Three electrons on a sphere around a monopole

Three electrons move on a continuous sphere of radius R = 3 bohr, pierced evenly by three flux quanta (all Landau levels, no Zeeman term). In units of R and ħ²/mR², and with kinetic momenta π, H = Σ½πᵢ² + ΣV over three pairs, with V = 3/r along the chord r. E is the lowest level with S = 1/2, L = 3/2.

Bounds are rounded outwards (lower ones down, upper ones up). Gaps come from the printed numbers.

Shells l = 3/2, 5/2, 7/2, 9/2, … have energies 0.75, 3.25, 6.75, 11.25, … This symmetry first occurs in the configuration (3/2)³, and has 1, 3, 4, 2, 1, 6, 1, … multiplets at kinetic energies 2.25, 4.75, 7.25, 8.25, 9.75, 10.75, 12.75, … So r ≤ 2 gives E ≥ 2.25 + 3 × 1.5 = 6.75.

In Legendre polynomials 1/r = ΣPₖ and r = 4/3 − (4/5)P₁ − (4/21)P₂ − (4/45)P₃ − … By exchange symmetry and angular momentum J, that state and the first of some other symmetries have these numbers of pairs.
pair | J | ⟨1/r⟩ = ⟨P₀⟩ + ⟨P₁⟩ + … | ⟨r⟩ | S = 1/2, L = 3/2 | S = 3/2, L = 3/2 | S = 1/2, L = 1/2 | S = 1/2, L = 5/2
(3/2)², antisymmetric | 0 | 1 − 3/5 + 1/5 − 1/35 = 4/7 | 16/9 | 5/4 | 1/2 | 0 | 0
(3/2)², antisymmetric | 2 | 1 − 3/25 − 3/25 − 1/175 = 132/175 | 2288/1575 | 1/4 | 5/2 | 3/2 | 3/2
(3/2)², symmetric | 1 | 1 − 11/25 + 1/25 + 3/175 = 108/175 | 176/105 | 9/20 | 0 | 3/2 | 7/10
(3/2)², symmetric | 3 | 1 + 9/25 + 1/25 + 1/1225 = 1716/1225 | 2288/2205 | 21/20 | 0 | 0 | 4/5
For S = 1/2, L = 3/2, first order is 2.25 + 3 × (0.7143 + 0.1886 + 0.2777 + 1.4709), so E ≤ 10.205. Bazley's V ≥ Π(ΠV⁻¹Π)⁻¹Π, with Π projecting on this configuration, puts 1/⟨r⟩ for ⟨1/r⟩, giving 2.25 + 3 × (0.7031 + 0.1721 + 0.2685 + 1.0119) ≈ 8.717, but the untouched levels start at 4.75, so only that much is proved.

Projecting V + c on all products under a kinetic cut leaves the others above cut − 3c. For example 1/(V + 8.7) ≈ 0.0884 − 0.0161P₁ − 0.0112P₂ − 0.00826P₃ − … Against Rayleigh–Ritz there, relative to the Coulomb shift 6.75:
cut | multiplets | c | lower | upper | gap | time
7.25 | 4 | 0 | 7.250 | 9.274 | 30% | 30 ms
10.75 | 11 | 0.5 | 8.938 | 9.053 | 1.7% | 90 ms
15.25 | 26 | 2 | 8.966 | 9.013 | 0.70% | 0.17 s
23.25 | 54 | 4.7 | 8.975 | 9.006 | 0.46% | 0.35 s
35.25 | 120 | 8.7 | 8.982 | 9.000 | 0.27% | 2.8 s
At the last cut c = 0 would give 8.974. Altogether 8.982 ≤ E ≤ 9.000. In the trial state's main configurations, the projected (and trial) state has weight 0.832 (0.820) in (3/2)³, 0.136 (0.144) in (3/2)²(5/2), 0.027 (0.029) in (3/2)(5/2)², 0.003 (0.003) in (3/2)(5/2)(7/2) and 0.002 (0.002) in (3/2)²(7/2), and its pairs average P₁ ≈ −0.299 (−0.301), P₂ ≈ −0.007 (−0.011) and P₃ ≈ −0.001 (−0.001).

The same method encloses those other symmetries' lowest levels.
symmetry | first in | first order | lowest level | against E
S = 3/2, L = 3/2 | (3/2)³ | 2.25 + 3 × (0.2857 + 1.8857) ≈ 8.764 | [8.5172, 8.5192] | 0.4628 to 0.4828 below
S = 1/2, L = 1/2 | (3/2)³ | 2.25 + 3 × (1.1314 + 0.9257) ≈ 8.421 | [8.2801, 8.2830] | 0.6990 to 0.7199 below
S = 1/2, L = 5/2 | (3/2)³ | 2.25 + 3 × (1.1314 + 0.4320 + 1.1207) ≈ 10.302 | [9.131, 9.146] | 0.131 to 0.164 above